⁸Li in the p3/2–p1/2 shell model with a surface delta force

⁸Li is modelled as one proton and three neutrons outside an inert ⁴He core, in the finite basis of the orbits 0p3/2 and 0p1/2 at ε = 0 and 3 MeV. They interact only through the surface delta force −4πA δ(Ω₁₂), with all radial integrals set to 1 and A = 2 MeV. Bound the ground-state energy E, the lowest of 28 levels.

After allowing for any numerical error, bounds are rounded outwards (lower ones down, upper ones up). Gaps come from the printed numbers.

Diagonal elements of the interaction V, in MeV:
p3/2–p3/2, J = 0…3: −4.00, −2.40, −0.80, −2.40
p3/2–p1/2, J = 1, 2: −4.00, −2.40 (T = 0) and 0, −1.60 (T = 1)
p1/2–p1/2, J = 0, 1: −2.00, −2.00
Between J = 0 pairs in p3/2, p1/2, V ≈ [−4.00, −2.83; −2.83, −2.00].

Average over all determinants of protons (p3/2)¹, neutrons (p3/2)³. Pair counts times means of the unrounded V, isospin 0 then 1, are 1.875·(−2.400) + 4.125·(−1.333) for p3/2–p3/2. With Σε = 0, this centroid gives E ≤ −9.99.

H is the sum over 6 pairs of V + (ε₁ + ε₂)/3, whose lowest eigenvalues, with their (J, T), are at least −5.465 (0, 1), −5.383 (1, 0), −2.401 (3, 0) and −1.836 (2, 1). So E ≥ 6·(−5.465) ≥ −32.79. By Yang's bound one pair state holds at most 4·10/(2·12) = 5/3 pairs, so filling the multiplets gives E ≥ 5·(−5.465) + 1·(−5.383) ≥ −32.71.

Minimizing ⟨H⟩ over two-body density matrices that obey necessary conditions gives a lower bound. Coupled to good angular momentum, the matrix has 15 entries, with ⟨T²⟩ ≥ 2. D, Q and G require ⟨O†O⟩ ≥ 0 for O = aa, a†a† and a†a, and T1 and T2 require ⟨O†O + OO†⟩ ≥ 0 for a†a†a† and a†a†a, in blocks labelled by the rank and isospin of O. Where a row's optimum clearly violates a block not yet imposed, one is named. The last row gives up isospin averaging, to fix exactly Z = 1 valence proton.
conditions | blocks, largest size | E ≥ | gap | violated eigenvalue | time
D | 6, 3 | −32.79 | 565% | G(1, 0): −0.79 | 10 ms
DQ | 12, 3 | −32.79 | 565% | G(1, 0): −0.79 | 20 ms
DG | 14, 4 | −19.15 | 167% | T2(3/2, 1/2): −0.059 | 30 ms
DQG | 20, 4 | −19.15 | 167% | T2(3/2, 1/2): −0.059 | 30 ms
+T1 | 27, 5 | −19.08 | 165% | T2(3/2, 1/2): −0.044 | 40 ms
+T2 | 36, 17 | −18.83 | 158% | – | 80 ms
+sharp Z | 40, 33 | −14.36 | 27% | – | 0.1 s
From above, Hartree–Fock (50 ms) gives −11.43 and diagonalization (28 states, 7 ms) gives −13.42. So −14.36 ≤ E ≤ −13.42 MeV, with the lower bound from the +sharp Z row, whose own certificate isn't printed. Gaps to that upper bound are shares of 3.43 MeV, the trial state's gain below the centroid.

In the trial state, the DQG certificate's squares make up its gap of 5.73 MeV (G 89%, D 11%). Of its 8 G blocks, these matter most. Listed, from unrounded values, are the lowest eigenvalue at the DQ optimum, the MeV lost if the block is dropped, its squares' value in the trial state, and the main transitions in its leading square.
block | eigenvalue | loss | value | transitions
(1, 0) | −0.79 | 8.3 | 4.52 | 52% p1/2→p3/2, 28% p3/2→p3/2, 14% p3/2→p1/2
(3, 0) | −0.79 | 0.36 | 0.56 | 100% p3/2→p3/2

The orbits' occupations (uncertified), and the number of pairs in the fullest J = 0 isotriplet, with I the total spin:
optimum | p3/2 | p1/2 | pairs | ⟨I²⟩
DQ | 3.15 | 0.85 | 6.00 | −24.9
DQG | 3.45 | 0.55 | 1.81 | 0.02
+T1 | 3.39 | 0.61 | 1.89 | 0.008
+T2 | 3.35 | 0.65 | 1.64 | 0.0
Hartree–Fock | 3.70 | 0.30 | 0.61 | 9.2
diagonalization | 3.58 | 0.42 | 0.88 | 6.0

With ⟨H⟩ ≤ −13.42 added, the last rung proves that the lowest state has, on average, 3.02 to 3.84 nucleons in p3/2 and 0.16 to 0.98 in p1/2. So p3/2 holds at least 0.16 fewer than the 4 of simple filling.